Lower bounds from spin-reflection positivity for a complete bipartite graph of 3 and 4 sites in the Hubbard model

The seven sites have one orbital each, and the 12 bonds are 3–4, 1–4, 1–5, 1–6, 1–7, 2–4, 2–5, 2–6, 2–7, 3–5, 3–6 and 3–7. The Hamiltonian is H = −t Σ hᵢⱼ + U Σ nᵢ↑nᵢ↓, where hᵢⱼ = Σσ (c†ᵢσ cⱼσ + h.c.) hops along a bond. Here t = 1 and U = 4, so energies are in units of t.

E(M) is the lowest energy of this finite lattice model with seven electrons and Sᶻ = M, that is, with total spin at least M. We certify these energies and the spin gap.

Bounds are rounded outwards (lower ones down, upper ones up), unless marked ≈. Differences and percentages come from the printed numbers.

Sites 4, 5, 6 and 7 form one sublattice, against three in the other, and we start from half the difference, M = 1/2. Exchange particles and holes for the down spins, with a sign on one sublattice. A state becomes a 35×35 matrix W, indexed by the occupations a of four up electrons and b of four down holes. H acts as L(W) = TW + WT + D∘W, where T is the spinless hopping, ∘ multiplies entries, and D(a, b) = 16 − 4a·b. The cross term is minus a Gram matrix.

Replacing a Hermitian W by |W| can't raise that term and changes no other, so some lowest state has W₀ ⪰ 0 (Lieb). If W ≻ 0 and L(W) ⪰ eW, then E(1/2) tr(W₀W) = tr(W₀L(W)) ≥ e tr(W₀W). This matrix form of Barta's bound needs only 35×35 factorizations for 1,225 amplitudes. The one-electron levels are ±3.464 and 0 (five times). W = 1 has L(W) = 2T, so the lowest four give e ≈ 2×(−3.464) = −6.928. The best determinant found gives −4.16458 and a converged Lanczos vector −4.38014. Errors below are measured from the latter, as shares of the correlation energy between the two, 0.21556.

The matrix exp(−βT) is a projected spin-density-wave state, and multiplying its entries by exp(−gD), a Gutzwiller factor, keeps it positive. With tr W² = 1 and δ = 10⁻⁷ added to the diagonal, the largest e and the Rayleigh quotient bracket E(1/2) (a dash is below −100):

β | g = 0 | g = 0.05 | g = 0.1 | g = 0.2 | g = 0.3
0.3 | [−5.5, −4.18] | [−5.00, −3.95] | [−5.24, −3.60] | [−5.8, −2.7] | [−6.2, −2.0]
0.5 | [−26, −4.19] | [−6.4, −4.312] | [−4.83, −4.20] | [−5.6, −3.53] | [−6.1, −2.6]
0.7 | [−99, −3.93] | [−11.0, −4.26] | [−4.67, −4.322] | [−5.6, −3.84] | [−6.2, −3.0]
1.5 | [–, −3.54] | [−17, −4.06] | [−7.8, −4.305] | [−5.6, −4.06] | [−6.3, −3.2]
3 | [–, −3.51] | [−19, −4.04] | [−8.2, −4.299] | [−5.6, −4.07] | [−6.3, −3.3]
10 | [–, −3.51] | [−19, −4.04] | [−8.2, −4.299] | [−5.6, −4.07] | [−6.3, −3.3]

The best lower bound here, at β = 0.7 and g = 0.1, errs by 134%, and the best upper bound, at the same point, by 27%. Lanczos vectors grown from W = 1 needn't be positive, so δ is tuned for their lower bounds.

steps | least eigenvalue of W | δ | E(1/2) ≥ | error | E(1/2) ≤ | error
4 | 0.02 | 0.03 | −4.80 | 195% | −4.332 | 22%
8 | 0.02 | 0.003 | −4.51 | 60% | −4.368 | 5.6%

After 12 Lanczos steps, W's eigenvalues begin 0.693, 0.226, 0.226, 0.226 and 0.225. With δ = 10⁻⁷ it proves −4.38015 ≤ E(1/2) ≤ −4.38014, in <0.01 s. Other sectors go the same way.

M | size of W | free electrons | E(M) ≥ | E(M) ≤ | E(M) − E(M − 1)
1/2 | 35 | −6.928 | −4.3802 | −4.3801 | –
3/2 | 21 | −6.928 | −4.2157 | −4.2156 | [0.1644, 0.1646]
5/2 | 7 | −6.928 | −3.8974 | −3.8973 | [0.3182, 0.3184]
7/2 | 1 | 0.000 | 0.0000 | 0.0000 | [3.8973, 3.8974]

So the ground state is a doublet, and the lowest state of higher spin is 0.1644 to 0.1646 above it, against 0.000 for free electrons.